17 + 3 + 2 unequal charges on the sphere S² with the logarithmic repulsion −ln r

22 classical particles lie on the unit sphere in ℝ³: 17 of kind A with charge q = 1, 3 of kind B with charge q = 3 and 2 of kind C with charge q = 6. A pair at chord distance r has the energy qq′ times −ln r. Enclose the lowest total energy E₀.

Bounds are rounded outwards (lower ones down, upper ones up). Unless stated otherwise, gaps come from the printed bounds.

With t = x·y = 1 − r²/2, two unit charges have f(t) = −½ ln(2 − 2t). The zonal polynomials of S² are P₁ = t, P₂ = (3t² − 1)/2, P₃ = (5t³ − 3t)/2, P₄ = (35t⁴ − 30t² + 3)/8, … By the addition theorem, Σ_ij z_i z_j P_k(t_ij) ≥ 0 for any weights z.

First take z = q. Then any h = Σ c_k P_k ≤ f with c₁, c₂, … ≥ 0 gives E₀ ≥ [1444c₀ − 116h(1)]/2, as Σq = 38 and Σq² = 116. That is the Delsarte–Yudin problem for M = 361/29 ≈ 12.448 equal particles. If their low multipoles vanished, a particle's partners would have Σ t^j = M⟨t^j⟩ − 1, with the uniform average ⟨t^j⟩, that is −1, 3.1494, −1, 1.4897, −1, 0.7783, … The best h of degree m touches f at the nodes t of their Gauss or Radau rule, with weights w, and proves 58 Σ w f. The table uses the unrounded t and w.
m | t (w) | f(t) | lower bound
1 | −0.087 (11.45) | −0.3884 | −258.0
2 | −1 (2.78), 0.206 (8.67) | −0.6931, −0.2314 | −228.2
3 | −0.636 (5.38), 0.400 (6.07) | −0.5928, −0.09138 | −217.20
4 | −1 (1.07), −0.434 (5.27), 0.461 (5.11) | −0.6931, −0.5266, −0.03724 | −215.07
5 | −0.941 (1.44), −0.396 (5.01), 0.467 (5) | −0.6783, −0.5133, −0.03188 | −214.95

A single h touches f at the same t for all pairs, whatever their charges. Instead give pairs of the kinds a and b their own h_ab = c_ab + Σ G_k[a, b] P_k ≤ f. If the matrices G_k are positive semidefinite, each multipole term T_k = ½ Σ_ij q_i q_j G_k[a_i, a_j] P_k(t_ij) is nonnegative, and E is a constant plus Σ_pairs qq′(f − h_ab) + Σ T_k. A certificate of degree 3, checked in interval arithmetic, is
h_AA = −0.24548 + 0.6481 P₁ + 0.2585 P₂ + 0.1171 P₃
h_AB = −0.24669 + 0.6231 P₁ + 0.2302 P₂ + 0.0825 P₃
h_AC = −0.25652 + 0.5842 P₁ + 0.1863 P₂ + 0.0498 P₃
h_BB = −0.25192 + 0.5992 P₁ + 0.2052 P₂ + 0.0582 P₃
h_BC = −0.2646 + 0.5618 P₁ + 0.166 P₂ + 0.0351 P₃
h_CC = −0.27956 + 0.5268 P₁ + 0.1344 P₂ + 0.0212 P₃
The G_k pass an exact positivity test, with determinants 5.7×10⁻⁹, 4.6×10⁻⁹, 1.7×10⁻¹⁰. The constant is qq′c_ab for each pair, less ½q² Σ_k G_k[a, a] for each particle:
E₀ ≥ 136 × (−0.24548) + 153 × (−0.24669) + 204 × (−0.25652) + 27 × (−0.25192) + 108 × (−0.2646) + 36 × (−0.27956) − 8.5 × 1.0237 − 13.5 × 0.8626 − 36 × 0.6824 = −213.81468.

Semidefinite programs give the best certificates. The middle columns are the dual optimum's nearest shell with at least 0.05 partners, as t (partners), and are uncertified.
degree | A around A | A around B | A around C | B around B | B around C | C around C | lower bound | seconds
1 | 0.03 (16) | −0.025 (17) | −0.122 (17) | −0.084 (2) | −0.186 (3) | −0.297 (1) | −256.7 | 0.06
2 | 0.367 (12.95) | 0.289 (13.38) | 0.145 (10.95) | 0.204 (0.83) | 0.046 (2.8) | −0.133 (1) | −226.2 | 0.1
3 | 0.603 (9.4) | 0.499 (6.82) | 0.285 (9.43) | 0.386 (1.94) | 0.163 (1.89) | −0.065 (0.75) | −213.79 | 0.2
5 | 0.755 (5.71) | 0.603 (4.79) | 0.372 (8.3) | 0.447 (2) | 0.197 (1.27) | −0.076 (0.96) | −208.72 | 0.2
8 | 0.815 (3.41) | 0.649 (5.56) | 0.439 (6.72) | 0.444 (0.66) | 0.208 (1.45) | −0.034 (0.57) | −207.417 | 0.3
13 | 0.815 (3.25) | 0.658 (5.1) | 0.457 (6.77) | 0.464 (0.79) | 0.236 (1.17) | −0.005 (0.27) | −207.3229 | 0.6
22 | 0.815 (3) | 0.658 (5.4) | 0.457 (7.68) | 0.464 (0.8) | 0.237 (0.87) | −0.505 (0.38) | −207.3215 | 1.6

The best of 800 numerical descents (point group Cs) has its nearest pairs in these ranges (up to four in a row).
pairs | t (partners) | energy of all such pairs
A around A | 0.85 to 0.75 (3.41), 0.55 (0.24), 0.44 to 0.26 (3.18), 0.14 to 0.11 (0.47) | −28.917354
A around B | 0.69 to 0.65 (5), 0.35 to 0.07 (5.33), −0.003 (0.67), −0.37 (0.67) | −36.636561
A around C | 0.48 to 0.46 (6), 0.08 (0.5), 0.01 (1), −0.08 to −0.11 (2) | −71.206798
B around B | −0.43 (1.33), −0.61 (0.67) | −14.726226
B around C | 0.22 to 0.21 (2), −0.27 (0.5), −0.67 (0.5) | −35.579341
C around C | −0.53 (1) | −20.189819
So −207.3215 ≤ E₀ ≤ −207.2560. Relative to the correlation energy (the 79.01 saved over random positions), the gap is 9.7% with a single h of degree 5, and with matrices 63% at degree 1, 24% at 2, 8.3% at 3, 1.9% at 5, 0.20% at 8, 0.085% at 13 and 0.083% at 22.

From unrounded values, the last gap comes from f − h on AA pairs (24%), f − h on AB pairs (14%), T₁₀ (11%), T₆ (8%) and other terms, each no larger (43% in all). In the degree-22 certificate, the top eigenvectors of G₁, G₂, …, times the charges, weight a C 5.19, 3.74, 1.99, 0.3, −0.93, −1.45, −1.12 times as much as an A, against the charge ratio 6.